Gap of a frustration-free condensate with 4 modes

N bosons with annihilators a, b, c, d have the Hamiltonian H/N, where H = B₁†B₁ + B₂†B₂ + 2B₃†B₃ and
B₁ = ac − 2b²
B₂ = ad − 4bc
B₃ = bd − 2c²
Bound the least nonzero level Δ as N → ∞.

All bounds are rounded outwards (lower ones down, upper ones up). The percentage width comes from the printed bounds.

H is a sum of positive terms hᵢⱼ, one for each pair of particles. On monomials in the creation operators it acts by differentiation, and is an integer matrix. It conserves n(b) + 2n(c) + 3n(d). Two particles: H = [[1,−4], [−2,8]] on ac,b²; H = [[1,−4], [−4,16]] on ad,bc; H = [[2,−8], [−4,16]] on bd,c²; and H = 0 on any other pair. So a pair term has norm 18.

Upper bounds. A condensate φ on which every B vanishes has zero energy. Move one boson to an eigenvector of the weighted sum of ∇B∇Bᵀ/|φ|². That state is an eigenstate of H/N up to an error of order 1/√N, so each nonzero eigenvalue x is at least Δ. A search for condensates with low x gave these examples. By amplitudes a:b:c:d,
1:0:0:0 has [[0,0,0,0], [0,0,0,0], [0,0,1,0], [0,0,0,1]], x²(x − 1)² = 0, so Δ ≤ 1.
0:0:0:1 has [[1,0,0,0], [0,2,0,0], [0,0,0,0], [0,0,0,0]], x²(x − 1)(x − 2) = 0, so Δ ≤ 1.
8:2:1:1 has [[1,−6,0,4], [−6,41,−20,−14], [0,−20,80,−40], [4,−14,−40,36]]/35, x²(245x² − 1106x + 1109) = 0, so Δ ≤ (79 − 2√174)/35 ≤ 1.504.
2:1:1:2 has [[5,−12,−6,4], [−12,40,−8,−4], [−6,−8,52,−16], [4,−4,−16,6]]/10, x²(10x² − 103x + 259) = 0, so Δ ≤ (103 − √249)/20 ≤ 4.362.
1:1:2:8 has [[68,−72,−30,8], [−72,208,−100,8], [−30,−100,145,−20], [8,8,−20,3]]/70, x²(140x² − 848x + 1109) = 0, so Δ ≤ 1.911.

Lower bounds. H² sums products of pair terms that coincide (≥ 0), share one particle (T) or are disjoint (R ≥ 0). If T + tR ≥ κH for n particles and some fixed t, averaging over the n-subsets of N particles gives T + tR(n − 3)/(N − 3) ≥ κH(N − 2)/(n − 2). For large N the left side is at most H², so Δ ≥ κ/(n − 2). For n = 3, κ is the least generalized eigenvalue away from the zero mode. On the classes of connected states on which H acts:
a²c,ab²: H = [[2,−4], [−4,8]], T = [[2,−4], [−4,8]], κ = 1
a²d,abc,b³: H = [[2,−4,0], [−8,17,−12], [0,−2,24]], T = [[2,−8,48], [−16,64,−384], [16,−64,384]], κ(κ − 17) = 0, κ = 0
abd,ac²,b²c: H = [[3,−8,−8], [−4,18,−4], [−4,−4,40]], T = [[20,8,−176], [4,66,−164], [−88,−164,1032]], 11κ² − 311κ + 644 = 0, κ = 2.250
acd,b²d,bc²: H = [[2,−4,−8], [−2,12,−8], [−4,−8,48]], T = [[18,44,−232], [22,72,−320], [−116,−320,1568]], 2κ² − 67κ + 41 = 0, κ = (67 − √4161)/4
ad²,bcd,c³: H = [[2,−4,0], [−8,18,−24], [0,−4,48]], T = [[2,−12,96], [−24,144,−1152], [32,−192,1536]], κ(κ − 33) = 0, κ = 0
bd²,c²d: H = [[4,−8], [−8,16]], T = [[8,−16], [−16,32]], κ = 2
That proves nothing.
For n = 4, t = 1, κ is the least generalized eigenvalue away from the zero mode. On the classes of connected states on which H acts:
a³c,a²b²: H = [[3,−4], [−6,8]], T + R = [[6,−8], [−12,16]], κ = 2
a³d,a²bc,ab³: H = [[3,−4,0], [−12,18,−12], [0,−4,24]], T + R = [[6,−16,48], [−48,130,−396], [48,−132,408]], κ² − 19κ + 2 = 0, κ = (19 − √353)/2
a²bd,a²c²,ab²c,b⁴: H = [[4,−8,−8,0], [−4,20,−4,0], [−8,−8,41,−24], [0,0,−2,48]], T + R = [[42,16,−192,192], [8,140,−176,96], [−192,−352,1200,−1920], [16,16,−160,1920]], 6κ³ − 431κ² + 8119κ − 27600 = 0, κ = 4.338
a²cd,ab²d,abc²,b³c: H = [[4,−4,−8,0], [−4,13,−8,−12], [−8,−8,50,−12], [0,−4,−4,72]], T + R = [[44,32,−264,144], [32,136,−280,−720], [−264,−280,1826,−1260], [48,−240,−420,4248]], 25κ³ − 2408κ² + 56151κ − 107448 = 0, κ = 2.098
a²d²,abcd,ac³,b³d,b²c²: H = [[4,−4,0,0,0], [−16,20,−24,−12,−16], [0,−4,51,0,−4], [0,−2,0,30,−8], [0,−4,−6,−12,88]], T + R = [[12,−28,96,48,64], [−112,314,−1176,−300,−1264], [64,−196,1830,96,−456], [32,−50,96,696,−768], [64,−316,−684,−1152,6480]], 56κ⁴ − 7365κ³ + 281443κ² − 3256488κ + 2337996 = 0, κ = 0.7679
abd²,ac²d,b²cd,bc³: H = [[6,−8,−8,0], [−8,19,−4,−12], [−8,−4,44,−24], [0,−4,−8,96]], T + R = [[58,−24,−232,288], [−24,166,−56,−1080], [−232,−56,1520,−2880], [96,−360,−960,7776]], 47κ³ − 5387κ² + 130750κ − 502344 = 0, κ = 4.723
acd²,b²d²,bc²d,c⁴: H = [[3,−4,−8,0], [−2,16,−8,0], [−8,−16,50,−48], [0,0,−4,96]], T + R = [[38,88,−256,384], [44,176,−368,384], [−256,−736,2016,−6144], [32,64,−512,7680]], 5κ³ − 586κ² + 14752κ − 26944 = 0, κ = 1.979
ad³,bcd²,c³d: H = [[3,−4,0], [−12,20,−24], [0,−8,48]], T + R = [[6,−24,96], [−72,296,−1200], [96,−400,1632]], κ² − 36κ + 4 = 0, κ = 18 − 8√5
bd³,c²d²: H = [[6,−8], [−12,16]], T + R = [[24,−32], [−48,64]], κ = 4
So Δ ≥ 0.0529.

Lower bounds on Δ as n grows. Knabe's version uses only the n-particle gap ε and the pair term's norm, and the other columns are κ/(n − 2):
n | largest matrix | gap ε of H ≥ | Knabe (ε − 18)/(n − 2) | t = 0 | t = 1 | t = 100 | seconds
3 | 3 | 10 | none | none | none | none | 0.02
4 | 5 | 11 | none | 0.0529 | 0.0529 | 0.0529 | 0.08
5 | 6 | 12 | none | 0.0965 | 0.0965 | 0.0965 | 0.08
7 | 10 | 14 | none | 0.165 | 0.165 | 0.165 | 0.1
10 | 18 | 16.65 | none | 0.240 | 0.240 | 0.240 | 0.2
15 | 36 | 18.65 | 1/20 | 0.326 | 0.326 | 0.326 | 0.4
25 | 91 | 24 | 6/23 | 0.430 | 0.430 | 0.430 | 3

So 0.430 ≤ Δ ≤ 1, a width of 57% of the upper bound. A worst state (uncertified) at n = 25, t = 100 has mean composition 93:4:≈0:3%, against 100:0:0:0% for the nearest tied best condensate above.